Two-mode Rabi model with a Kerr term: third level of a sector

A doublet (σz = ±1, σ₊ = σ₋† = |↑⟩⟨↓|) couples to untruncated oscillators a and b. In units of a's quantum,
H = a†a + b†b + 0.1σz + 0.5a†²a² + 0.1(ab + a†b†)(σ₊ + σ₋).
Enclose the third-lowest eigenvalue E among the states that H connects to |0,0,↓⟩ (no quanta in a, none in b).

Bounds are rounded outwards (lower ones down, upper ones up). Gaps and percentage errors come from the printed numbers.

abσ₊ annihilates |0,0,↓⟩, and a†b†σ₊ and a†b†σ₋ alternately generate |0,0,↓⟩, |1,1,↑⟩, |2,2,↓⟩, |3,3,↑⟩, |4,4,↓⟩, …. In this chain d(n) = ⟨n|H|n⟩ and β(n) = ⟨n−1|H|n⟩², counting sites from 0.
|2j,2j,↓⟩: d(2j) = 2j + 2j − 0.1 + 0.5(2j)(2j−1) = 2j² + 3j − 0.1, β(2j) = 0.01(2j)².
|2j+1,2j+1,↑⟩: d(2j+1) = (2j+1) + (2j+1) + 0.1 + 0.5(2j+1)(2j) = 2j² + 5j + 2.1, β(2j+1) = 0.01(2j+1)².
Thus d = −0.1, 2.1, 4.9, 9.1, 13.9, 20.1, 26.9, 35.1, … and β = 0, 0.01, 0.04, 0.09, 0.16, 0.25, 0.36, 0.49, ….

For any weight q > 0, a link can lower the energy by at most qψ(n)² + (β/q)ψ(n−1)², by a completed square. So H ≥ diag R, with R(n) = d(n) − q(n) − β(n+1)/q(n+1) and q(0) = 0. For the tail, q(2j) = 1.25(2j) and q(2j+1) = 1.25(2j+1) give
R(2j) = 2j² + 3j − 0.1 − 1.25(2j) − 0.008(2j+1) = 2j² + 0.484j − 0.108,
R(2j+1) = 2j² + 5j + 2.1 − 1.25(2j+1) − 0.008(2j+2) = 2j² + 2.484j + 0.834.
Beyond site 5, R(n) ≥ R(6) = 19.344 ≥ x = 4.892, so there the pivots of H − x, eliminated inwards by p(n) = d(n) − x − β(n+1)/p(n+1), are at least q(n). From q(6) = 7.5, rounding down:
p(5): 15.208 − 0.36/7.5 → 15.16
p(4): 9.008 − 0.25/15.16 → 8.991
p(3): 4.208 − 0.16/8.991 → 4.19
p(2): 0.008 − 0.09/4.19 → −0.014
p(1): −2.792 + 0.04/0.014 → 0.065
p(0): −4.992 − 0.01/0.065 → −5.146
With two negative pivots, Sylvester's law of inertia allows at most two levels below x, so E ≥ 4.892.

Cutting the chain after site 5 can only raise each level (Ritz). At x = 4.894, rounding up:
p(5): 15.206 → 15.206
p(4): 9.006 − 0.25/15.206 → 8.99
p(3): 4.206 − 0.16/8.99 → 4.189
p(2): 0.006 − 0.09/4.189 → −0.015
p(1): −2.794 + 0.04/0.015 → −0.127
p(0): −4.994 + 0.01/0.127 → −4.915
Three are negative, so E < 4.894.

Likewise, with more digits and enough sites to converge, for levels 1 to 4:
level | uncoupled | lower | upper
1 | −0.1 | −0.1046 | −0.1045
2 | 2.1 | 2.0902 | 2.0903
3 | 4.9 | 4.8928 | 4.8929
4 | 9.1 | 9.0881 | 9.0882
Levels 1 and 2 stay at least 2.19 apart.

Levels 2 to 4 have the mean spacing D ≈ 3.50. Each row is a separate certificate, whose pivots keep more digits than the worked ones.
last site kept | lower (pivots) | upper (chain cut there) | gap/D | time
2 | 4.890 | 4.915 | 0.0071 | 6 ms
3 | 4.89277 | 4.89294 | 4.9e-5 | 4 ms
4 | 4.89284930 | 4.89284971 | 1.2e-7 | 4 ms
5 | 4.8928495433 | 4.8928495439 | 1.7e-10 | 4 ms

The uncertified eigenvector's largest weight is 99% on |2,2,↓⟩, with ⟨a†a⟩ ≈ 2.00, ⟨b†b⟩ ≈ 2.00 and ⟨σz⟩ ≈ −0.980. Second-order perturbation theory about site 2 gives 4.9 + 0.04/2.8 − 0.09/4.2 ≈ 4.8928571, which is too high by 2.2e-4% of D.